Relaxation rate of a birth–death process with inflow

A count n = 0, 1, 2, … rises by one at rate b(n) = 16 (inflow) and falls by one at rate d(n) = 6n + 12n²/(n² + 16) (decay + sigmoidal predation). Bound the generator's gap Δ, with no cut-off on n.

Bounds are rounded outwards (lower ones down, upper ones up), and the constant B in Hardy's inequality is rounded up. Percentages come from the printed bounds.

For any observable f, the differences f(n+1) − f(n) decay under a tridiagonal matrix whose row n is −d(n), a(n) = b(n) + d(n+1), −b(n+1). Constants drop out, so its lowest level is Δ. A positive trial vector with successive ratios v(n) gives Chen's Barta-type bound Δ ≥ inf κ(n), κ = a(n) − d(n)/v(n−1) − b(n+1)v(n).
With v = 1, κ = (6n⁴ + 12n³ + 198n² + 576n + 1824)/[(n² + 2n + 17)(n² + 16)], and runs 114/17, 654/85, 7.92, 7.68, 300/41, 6.99, …. Its infimum is the limit n → ∞, so Δ ≥ 6.
With v = 51/50, κ = (50n⁵ + 2614n⁴ + 6678n³ + 82962n² + 254048n + 738208)/[425(n² + 2n + 17)(n² + 16)], and runs 6.386, 7.506, 134/17, 7.798, 7.585, 7.402, …. Its least value is at n = 0, so Δ ≥ 6.38.

From π(n+1)/π(n) = b(n)/d(n+1), the equilibrium π runs 0.1041, 0.2483, 0.2759, 0.1978, 0.1055, 0.0452, 0.0163, 0.0051, …, with median 2. Hardy's inequality gives Δ ≥ 1/(4B), where B is the largest product of a tail's probability and the resistance Σ1/(πb) between it and the median. From the unrounded π, the largest on each side are 0.352 × 0.252 for n ≤ 1 and 0.174 × 0.543 for n ≥ 4. So Δ ≥ 1/(4 × 0.0945) ≥ 2.64.

To force κ ≥ x, take p(n) = b(n+1)v(n) from the pivots p(n) = a(n) − x − b(n)d(n)/p(n−1):
n | b | d | a | p at x = 7.5, rounded down | at 7.6, up
0 | 16 | 0 | 386/17 | 15.2 | 15.11
1 | 16 | 114/17 | 30.4 | 15.84 | 15.7
2 | 16 | 14.4 | 38.32 | 16.27 | 16.05
3 | 16 | 22.32 | 46 | 16.55 | 16.15
4 | 16 | 30 | 2186/41 | 16.81 | 16
5 | 16 | 1530/41 | 784/13 | 17.28 | 15.4
6 | 16 | 576/13 | 4358/65 | 18.52 | 13.42
7 | 16 | 3318/65 | 73.6 | 21.99 | 5.141
8 | 16 | 57.6 | 7762/97 | – | −106.8
As p(7) ≥ (4/3)b(8), continue with v = 4/3. Then κ(8 + j) − 7.5 ≥ (9j⁵ + 355j⁴ + 5851j³ + 49425j² + 213568j + 371888)/[6(j² + 16j + 80)(j² + 18j + 97)] ≥ 0, so Δ ≥ 7.5. The pivot −106.8 shows that a finite block has a level at or below 7.6, so Δ ≤ 7.6.

The same two tests, with x optimized:
pivots kept | tail v | Δ ≥ | Δ ≤ | width over the best upper bound | seconds
2 | 51/50 | 7.17 | 15.6 | 112% | 0.1
4 | 21/20 | 7.44 | 9.78 | 31% | 0.1
6 | 21/20 | 7.528 | 8.03 | 6.7% | 0.1
7 | 21/20 | 7.5388 | 7.74 | 2.7% | 0.2
9 | 21/20 | 7.54462 | 7.567 | 0.30% | 0.1
11 | 21/20 | 7.54528 | 7.5468 | 0.020% | 0.2
13 | 51/50 | 7.54533 | 7.54541 | 0.0011% | 0.2

So 7.54533 ≤ Δ ≤ 7.54541, a width of 0.0011% of the upper bound. Hardy reaches 35% of that bound, and v = 51/50 reaches 85%. The test function n has ⟨b⟩/Var n ≈ 16.0/2.12, about 1.00 times that bound (uncertified).